Using the spin of an open shell in a 2-RDM bound: 5 electrons in 6 orbitals of VHF₂⁻ with its V–F4 bond stretched to 2.10 Å

VHF₂⁻, trigonal planar at the metal, with its V–F4 bond stretched from 1.86 to 2.10 Å. It lies in the xy plane. Bond lengths in Å: V–H 1.68. We keep 5 electrons in 6 atom-centred combinations of ROHF/def2-SVP orbitals of the doublet, and freeze the other 38. They are 1 = sd(V→H), 2 = s(H), 3 = dz²(V), 4 = dxz(V), 5 = sd(V), 6 = dyz(V).

H = Σ h_pq E_pq + ½ Σ (pq|rs)(E_pq E_rs − δ_qr E_ps), where E_pq = a_p†a_q + b_p†b_q, and a and b annihilate up and down electrons. Our bounds are for this finite model, defined by these rounded integrals, with h_pq = h_qp, (pq|rs) = (qp|rs) = (rs|pq) and all others zero. Repulsion integrals under 3 were replaced by their mean field. All energies are in millihartree.
h11 = −1451, h22 = −1583, h33 = −2037, h44 = −2155, h55 = −1705, h66 = −2046, h12 = −179, h13 = 218, h15 = 488, h23 = −38, h25 = −54, h35 = 138, h46 = 6
(11|11) = 352, (11|22) = 279, (11|33) = 428, (11|44) = 460, (11|55) = 390, (11|66) = 434, (22|22) = 620, (22|33) = 285, (22|44) = 311, (22|55) = 275, (22|66) = 289, (33|33) = 652, (33|44) = 645, (33|55) = 514, (33|66) = 637, (44|44) = 735, (44|55) = 545, (44|66) = 654, (55|55) = 482, (55|66) = 531, (66|66) = 683
(12|12) = 15, (13|13) = 29, (14|14) = 13, (15|15) = 69, (16|16) = 12, (24|24) = 4, (25|25) = 4, (34|34) = 24, (35|35) = 31, (36|36) = 16, (45|45) = 18, (46|46) = 27, (56|56) = 23
(11|12) = −5, (11|13) = −46, (11|15) = −93, (11|23) = 6, (11|25) = 12, (11|35) = −25, (11|46) = −3, (22|12) = 26, (22|13) = −19, (22|15) = −40, (22|23) = 3, (22|25) = −12, (22|35) = −10, (22|46) = −3, (33|12) = −14, (33|13) = −82, (33|15) = −137, (33|23) = 13, (33|25) = 23, (33|35) = −61, (44|12) = −12, (44|13) = −90, (44|15) = −164, (44|23) = 15, (44|25) = 25, (44|35) = −52, (55|12) = −10, (55|13) = −54, (55|15) = −125, (55|23) = 7, (55|25) = 20, (55|35) = −52, (66|12) = −14, (66|13) = −78, (66|15) = −143, (66|23) = 12, (66|25) = 25, (66|35) = −66
(12|15) = 5, (13|15) = 29, (13|23) = −4, (13|25) = −4, (13|35) = 4, (14|34) = 3, (14|45) = −8, (15|23) = −4, (15|25) = −9, (15|35) = 18, (15|46) = 3, (16|36) = −3, (16|56) = −9, (25|35) = −4, (26|56) = 3, (34|45) = −8, (34|56) = 3, (35|46) = −4

How cheaply can we narrow the window on the energy E of the lowest doublet, and how much comes from its spin alone? The variational 2-RDM (two-electron reduced density matrix) lower bound, or bootstrap, is a semidefinite program. Its unknowns are the one- and two-body moments (expectation values), and it minimizes ⟨H⟩ under conditions that the true state meets. The moments that it finds, the minimizer, need not be those of any state. They can be taken real, and averaged over spin rotations and the changes of orbitals' signs that leave H unchanged. For an open shell, averaging over rotations makes the program smaller but the bound weaker. We start with the sum rules ⟨N⟩ = 5, ⟨E_pq N⟩ = 5⟨E_pq⟩ and ⟨S²⟩ = ¾, and with ⟨O†O⟩ ≥ 0 for every O that removes two electrons (the P condition), adds two (Q) or moves one (G). Our plan from the start is to take the state with Sz = S in place of the average over rotations. In the first step we compare that with some cheap conditions, and then we set a target for the gap. At each later step we try further conditions, going on to larger ones, up to a limit, if none gains much. We shortlist them by their results, and from that list keep the cheapest that meets the target, or else the cheapest that gains at least three quarters as much as the best.

For orbital 1, say, α1 = a1†a1, β1 = b1†b1, α1′ = 1 − α1, n1 = E11, m1 = 2 − n1, S1 is its spin, and s1 and d1 project on single and double occupation. A configuration lists the number of electrons in each orbital. The upper bound comes from a trial state, here the lowest doublet eigenvector, at −5326.266. Its main configurations, with their weights rounded down, are 022100 50.8%, 112100 34.6%, 202100 2.9%, 020102 2.3%, 111110 2.0%, 021110 2.0%. Numbers are computed in floating point unless they are called proved. Proved bounds are rounded outwards. Unproved energies and gains can be off by 1 in their last digit, as we round them so that they add up. Working uses the printed numbers, an expectation value given without working uses the unrounded moments, and a 0 may be a small number rounded.

Step 1. P, Q and G give −5333.615, which leaves a gap of 7.349. We show a few of the moments, rounded, in units of 10⁻⁴. We mostly pick ones that differ a lot from the trial state's, or that a test below depends on.
moment | meaning | trial state | minimizer
m3 | holes in dz²(V) | 1669 | 3189
s4 | dxz(V) singly occupied | 9945 | 9145
S1·S2 | spin correlation of sd(V→H) and s(H) | −2903 | −3127
S2·S4 | spin correlation of s(H) and dxz(V) | 0 | −174
S4·S6 | spin correlation of dxz(V) and dyz(V) | 0 | 291
S5·S6 | spin correlation of sd(V) and dyz(V) | 6 | 105
E51 | an electron from sd(V→H) to sd(V) | −598 | −752
Against the trial state, the minimizer changes the terms of H that move no electrons by +7.70. Among the others, it saves most on moving an electron from sd(V→H) to sd(V) (−4.96), then an electron from dz²(V) to sd(V) (−2.69), then a pair from dz²(V) to dxz(V) (−2.03).

In this step we search separately for inequalities that involve the total spin, and reserve up to two numbered tests for them, even if other kinds of test promise more. To find the other numbered tests, we scan thousands of simple inequalities and equations at the minimizer, and pick a few that it breaks, favouring short ones with a large estimated gain.

(1) Let T = S1 + S2, the spin of sd(V→H) and s(H), and R = S − T. They must couple to spin ½, so T·S = ½(S² + T² − R²) is 0 if T² = 0, and otherwise has these ranges: T² = ¾, −¼ to ¾; T² = 2, −½ to 1. So T² + 3 T·S ≥ 0.
⟨T²⟩ = ⟨¾ s1 + ¾ s2 + 2 S1·S2⟩ = ¾(4269) + ¾(4307) + 2(−3127) = 178
⟨T·R⟩ = ⟨S1·S3 + S1·S4 + S1·S5 + S1·S6 + S2·S3 + S2·S4 + S2·S5 + S2·S6⟩ = −85 + 28 + 9 + (−12) + (−68) + (−174) + (−124) + (−68) = −494
With T·S = T² + T·R, ⟨T² + 3 T·S⟩ = ⟨4 T² + 3 T·R⟩ = 4(178) + 3(−494) = −770, which is impossible. The trial state gives 177. Mixing in 770/947 ≈ 81% of the trial state would repair it, so alone it can close at most that much of the gap.

(2) While dyz(V) holds one electron, the other orbitals have spin 0 or 1, to make ½ in all. Then S6·S = ½(S² + S6² − (S − S6)²) is ¾ or −¼. So S6·S ≤ ¾ s6.
⟨S6·S⟩ = ⟨¾ s6 + S1·S6 + S2·S6 + S3·S6 + S4·S6 + S5·S6⟩ = ¾(732) + (−12) + (−68) + 49 + 291 + 105 = 914
⟨¾ s6 − S6·S⟩ = ¾(732) − 914 = −365, which is impossible. The trial state gives 2.7.

(3) X = α1 + α2 + α5 − 1 takes integer values, so X(X − 1) ≥ 0.
⟨½X(X − 1)⟩ = ⟨1 − α1 − α2 − α5 + α1α2 + α1α5 + α2α5⟩ = 10000 − 2477 − 7569 − 614 + 84 + 152 + 363 = −61, which is impossible. The trial state gives 2.4.

Erdahl's T1 condition is ⟨O†O + OO†⟩ ≥ 0 for any sum O of products of three annihilators. The three-body terms cancel. T2 is like T1, but for products of a creator followed by two annihilators. T2′ extends T2 by letting each of its two squares add its own single annihilators, on any of the same orbitals, to O. Braces limit O to some orbitals. Three sets in braces give the orbitals for each of O's three factors. Doublet or quartet limits O to that spin. We can ask that a few orbitals have a positive reduced density matrix, with only the electron numbers and spins that the other orbitals can complete. Its higher moments are new unknowns, shared with any other condition on those orbitals.
A condition's cost is its number of Lagrange multipliers: one for an equation or inequality, and r(r + 1)/2 for each spin block with r rows, which makes 2034 for P, Q and G. Its least eigenvalue is that of its matrix at the current minimizer, in the moments' units, with a row for each distinct product of operators. Its gain is the rise in the bound when we add it and solve again. A density matrix has a row for each allowed state. Higher moments are chosen to make the least eigenvalue as large as possible, even where kept conditions share them.
Instead of averaging over rotations, we can take the member |ψ⟩ of the multiplet with Sz = S. Its up and down moments are then separate unknowns, the sum rules say that N↑ − 3, N↓ − 2 and S₊ = Σ a_p†b_p annihilate it, and each block has one change in Sz instead of one spin.
To search for good orbitals for a type of condition, we estimate the gains of many choices, solve with up to three of the most promising, and list the best. Other candidates may just take the orbitals of a numbered test. In all we solve with 14 conditions, and list 10.
condition | cost | least eigenvalue | gain
(1) alone | 1 | – | 0.308
(2) alone | 1 | – | 0.368
(3) alone | 1 | – | 0.731
(1) for every choice of orbitals | 15 | – | 0.308
(3) for every choice of orbitals | 20 | – | 0.798
T2′ on {3,4} | 81 | −307 | 0.112
quartet T1 | 210 | −71 | 1.771
density matrix of {1,2,3,5} | 846 | −2.1 | 3.989
T1 on {1,3,5}{1,3,4,6}{2,3,4,5,6} | 1901 | −357 | 3.653
P, Q and G for Sz = S | 5772 | – | 4.289
Taking Sz = S gains most in this table, but we put a low cap on the others' cost. Adding all of T1 instead would gain 4.559 at a cost of 2695. As planned, we take Sz = S from now on, and the gap falls to 3.060. We set a target of 0.2.

Step 2.
moment | meaning | trial state | minimizer
s4 | dxz(V) singly occupied | 9945 | 9682
m3n6 | holes in dz²(V) times electrons in dyz(V) | 1616 | 2001
α4 − β4 | spin density of dxz(V) | 9405 | 9045
α6 − β6 | spin density of dyz(V) | 51 | 250
E53 | an electron from dz²(V) to sd(V) | 771 | 883

(4) In a doublet, the spins of dz²(V) and dxz(V) are correlated equally along every axis, since S3·S4 − 3 S3z S4z has spin 2, which can't couple ½ to ½.
⟨S3·S4 − 3 S3z S4z⟩ = ⟨½ α3′α4 − ½ β3′α4 − ½ α3′β4 − a3†b4†b3a4 + ½ β3′β4⟩ = ½(537) − ½(836) − ½(55) − 90 + ½(420) = −57, which is impossible.

(5) This tests the amplitude for moving an electron from dz²(V) to sd(V→H) with the T1 operators u = a3a4a6 and v = a1a4a6, writing (u,v) for ⟨u†v + vu†⟩.
(u,u) = ⟨α3α4α6 + α3′α4′α6′⟩ = ⟨α3′ − α3′α4 − α3′α6 + α4α6⟩ = 733 − 537 − 600 + 373 = −31, which is already impossible
(v,v) = ⟨α1α4α6 + α1′α4′α6′⟩ = ⟨1 − α1 − α4 − α6 + α1α4 + α1α6 + α4α6⟩ = 10000 − 2487 − 9465 − 665 + 2292 + 227 + 373 = 275
(u,v) = ⟨−a1†a3 + a1†a3α4 + a1†a3α6⟩ = −317 + 349 + (−1) = 31
For O = 8u − v, (O,O) = 64(−31) + 275 − 16(31) = −2205, which is impossible. The trial state gives 164.

Spin-resolved P, Q and G count only the part of O|ψ⟩ whose spin equals its Sz = M ≥ 0. With O′ = [S₊, O] and O″ = [S₊, O′], its squared norm is ⟨O†O⟩ − ⟨O′†O′⟩/(2M + 2) + ⟨O″†O″⟩/(2(2M + 2)(2M + 3)). The quadrupole sum rules say that all two-body operators of spin 2 have zero expectation in a doublet.
We solve with 14 conditions, and list 10.
condition | cost | least eigenvalue | gain
T1 on {4}{6}{1,3} | 48 | −33 | 0.118
quadrupole sum rules | 120 | – | 0.300
T1 on {1,2}{2,5}{1,3,5} | 400 | −48 | 1.271
T1 on {1,2,3,5} | 620 | −49 | 1.440
spin-resolved P | 786 | −50 | 0.211
spin-resolved Q | 786 | −54 | 0.115
density matrices of {1,2,3}, {1,2,5}, {3,4,6} and {3,5,6} | 872 | – | 1.706
T2 on {2,3}†{2,5}{1,2,3} | 1166 | −43 | 0.261
T2 on {1,2,5} | 1422 | −30 | 0.302
spin-resolved G | 3294 | −107 | 0.459
We keep T1 on {1,2,3,5}, and the gap falls to 1.620.

Step 3.
moment | meaning | trial state | minimizer
d6 | dyz(V) doubly occupied | 394 | 435
s4 | dxz(V) singly occupied | 9945 | 9751
α3 − β3 | spin density of dz²(V) | 402 | 541
α4 − β4 | spin density of dxz(V) | 9405 | 9142
E51 | an electron from sd(V→H) to sd(V) | −598 | −631

(6) X = α4 + α6 − β6 takes integer values, so X(X − 1) ≥ 0.
⟨½X(X − 1)⟩ = ⟨β6 + α4α6 − α4β6 − α6β6⟩ = 437 + 375 − 420 − 435 = −43, which is impossible. The trial state gives 5.8.

(7) In a doublet, the spins of dxz(V) and dyz(V) are correlated equally along every axis, since 3 S4z S6z − S4·S6 has spin 2, which can't couple ½ to ½.
⟨3 S4z S6z − S4·S6⟩ = ⟨½ α4α6 − ½ β4α6 − ½ α4β6 + a4†b6†b4a6 + ½ β4β6⟩ = ½(375) − ½(76) − ½(420) + 1 + ½(1) = −59, which is impossible.

We solve with 16 conditions, and list 12.
condition | cost | least eigenvalue | gain
(6) alone | 1 | – | 0.015
density matrix of {4,6} | 26 | – | 0.023
quadrupole sum rules | 120 | – | 0.292
T1 on {5,6}{3,4,5}{3,4,5} | 400 | −81 | 0.129
T1 on {3,4,5,6} | 620 | −86 | 0.145
density matrices of {1,2,3}, {1,2,5} and {3,4,6} | 654 | – | 0.687
T2 on {3,5}†{3,5}{4,6} | 672 | −62 | 0.061
spin-resolved P | 786 | −34 | 0.072
spin-resolved Q | 786 | −37 | 0.031
density matrices of {1,2,3}, {1,2,5}, {3,4,6} and {3,5,6} | 872 | – | 0.749
T2 on {1,2,5} | 1422 | −15 | 0.097
spin-resolved G | 3294 | −95 | 0.273
We keep the density matrices of {1,2,3}, {1,2,5} and {3,4,6}, and the gap falls to 0.933.

Step 4.
moment | meaning | trial state | minimizer
s4 | dxz(V) singly occupied | 9945 | 9762
m3n6 | holes in dz²(V) times electrons in dyz(V) | 1616 | 1983
α4 − β4 | spin density of dxz(V) | 9405 | 9189
α6 − β6 | spin density of dyz(V) | 51 | 198
E51 | an electron from sd(V→H) to sd(V) | −598 | −635
Against the trial state, the minimizer changes the terms of H that move no electrons by +1.99. Among the others, it saves most on moving an electron from sd(V→H) to sd(V) (−0.80), then an electron from dz²(V) to sd(V) (−0.71), then an electron from dz²(V) to sd(V→H) (−0.52).

(8) This tests the amplitude for moving a pair from dz²(V) to sd(V) with the T1 operators u = a3b3a6, v = b3a5a6, w = a4b4a6 and x = a5b5a6.
(u,u) = ⟨α3β3α6 + α3′β3′α6′⟩ = ⟨α6 + α3′β3′ − α3′α6 − β3′α6⟩ = 141
(v,v) = ⟨β3α5α6 + β3′α5′α6′⟩ = ⟨β3′ − β3′α5 − β3′α6 + α5α6⟩ = 311
(w,w) = ⟨α4β4α6 + α4′β4′α6′⟩ = ⟨1 − α4 − β4 − α6 + α4β4 + α4α6 + β4α6⟩ = 42
(x,x) = ⟨α5β5α6 + α5′β5′α6′⟩ = ⟨1 − α5 − β5 − α6 + α5β5 + α5α6 + β5α6⟩ = 8801
(u,v) = ⟨a5†a3β3′ − a5†a3α6⟩ = −222
(u,w) = ⟨a4†b4†b3a3⟩ = −31
(u,x) = ⟨a5†b5†b3a3⟩ = −1091
(v,w) = ⟨−a5†b3†b4a4⟩ = −1
(v,x) = ⟨b5†b3 − b5†b3α5 − b5†b3α6⟩ = 1161
(w,x) = ⟨a5†b5†b4a4⟩ = 0
For O = 13u + 5v + 5w + x, (O,O) = 169(141) + 25(311) + 25(42) + 8801 + 130(−222) + 130(−31) + 26(−1091) + 50(−1) + 10(1161) + 10(0) = −8241, which is impossible. The trial state gives 4856.

We solve with 24 conditions, and list 12. From a long list like this one we also drop some at random, but never the best of all.
condition | cost | least eigenvalue | gain
(8) with any coefficients | 10 | −38 | 0.037
quadrupole sum rules | 120 | – | 0.175
T1 on {3,4,5,6} | 620 | −56 | 0.075
spin-resolved Q | 786 | −56 | 0.010
spin-resolved P | 786 | −14 | 0.036
T2 on {1,3,5}†{6}{1,3,5} | 846 | −33 | 0.034
density matrices of {1,2,3}, {1,2,5}, {3,4,6} and {3,5,6} | 872 | – | 0.062
T2′ on {3,5,6} | 1896 | −26 | 0.025
T1 on {2,3,4,5,6} | 2660 | −80 | 0.169
spin-resolved G | 3294 | −77 | 0.161
T2′ on {3,5,6}†{3,4,5,6}{3,4,5,6} | 5892 | −49 | 0.066
all of T1 | 8610 | −109 | 0.464
The last addition has cut the gain of the density matrices of {1,2,3}, {1,2,5}, {3,4,6} and {3,5,6} from 0.749 to 0.062. We keep all of T1, and the gap falls to 0.469.

Step 5.
moment | meaning | trial state | minimizer
n6 | electrons in dyz(V) | 843 | 958
s4 | dxz(V) singly occupied | 9945 | 9881
α3 − β3 | spin density of dz²(V) | 402 | 443
α4 − β4 | spin density of dxz(V) | 9405 | 9320
E53 | an electron from dz²(V) to sd(V) | 771 | 835

(9) In a doublet, the spins of sd(V→H) and sd(V) are correlated equally along every axis, since 3 S1z S5z − S1·S5 has spin 2, which can't couple ½ to ½.
⟨3 S1z S5z − S1·S5⟩ = ⟨½ α1α5 − ½ β1α5 − ½ α1β5 + a1†b5†b1a5 + ½ β1β5⟩ = ½(117) − ½(126) − ½(101) + (−13) + ½(123) = −6.5, which is impossible.

We solve with 8 conditions, and list 7.
condition | cost | least eigenvalue | gain
quadrupole sum rules | 120 | – | 0.076
density matrix of {1,2,4} | 218 | – | 0.000
spin-resolved P | 786 | −5.3 | 0.015
spin-resolved Q | 786 | −0.93 | 0.001
density matrices of {1,2,4}, {1,2,6}, {1,3,4} and {1,3,5} | 872 | – | 0.030
spin-resolved G | 3294 | −20 | 0.056
T2′ on {1,2,3,5} | 9912 | −14 | 0.227
We keep T2′ on {1,2,3,5}, and the gap falls to 0.242.

Step 6. The unit is now 10⁻⁵.
moment | meaning | trial state | minimizer
s4 | dxz(V) singly occupied | 99450 | 99094
α2 − β2 | spin density of s(H) | −167 | −497
α4 − β4 | spin density of dxz(V) | 94049 | 93538
S2·S4 | spin correlation of s(H) and dxz(V) | −4 | −169
E53 | an electron from dz²(V) to sd(V) | 7712 | 7951

(10) In a doublet, the spins of dz²(V) and sd(V) are correlated equally along every axis, since 3 S3z S5z − S3·S5 has spin 2, which can't couple ½ to ½.
⟨3 S3z S5z − S3·S5⟩ = ⟨−½ α3′α5 + ½ β3′α5 + ½ α3′β5 + a3†b5†b3a5 − ½ β3′β5⟩ = −½(2037) + ½(4177) + ½(1594) + (−215) − ½(3363) = −29.5, which is impossible.

We solve with 8 conditions, and list 7.
condition | cost | least eigenvalue | gain
quadrupole sum rules | 120 | – | 0.044
spin-resolved P | 786 | −22 | 0.006
spin-resolved Q | 786 | −25 | 0.002
T1 on {1,2,3,4,5} | 2660 | 0.42 | 0.000
spin-resolved G | 3294 | −180 | 0.043
T2 on {1,2,3,4} | 8432 | 50 | 0.000
T2 on {1,2,3,4,5,6}†{1,2}{1,2,3,5,6} | 20988 | −25 | 0.002
We keep the quadrupole sum rules, and the gap falls to 0.198.

That meets the target. All three spin-resolved conditions and the quadrupole sum rules, in place of our additions, would leave 2.302. Leaving out each addition in turn would lose 0.000, 0.011, 0.262, 0.195 and 0.044. So T1 on {1,2,3,5}, the costliest that the target can spare, could now be dropped, which would save 620 and leave a gap of 0.198. For comparison, P, Q and G for Sz = S would leave 0.762 with all of T1 at a cost of 8610, or 0.057 with all of T2′ at a cost of 109632.

For the conditions that we kept, the Lagrange multipliers write H as a constant plus terms with nonnegative expectation values (a sum-of-squares certificate, too long to print). Rounding them and the trial state, checking in exact arithmetic and rounding the result outwards proves −5326.465 ≤ E ≤ −5326.266.
Evaluating the certificate in the trial state shows where the remaining gap is, rounded so as to add up: 0.019 in P, 0.003 in Q, 0.057 in G, 0.009 in the density matrices of {1,2,3}, {1,2,5} and {3,4,6}, 0.058 in all of T1 and 0.052 in T2′ on {1,2,3,5}. The other conditions have under 0.001 each.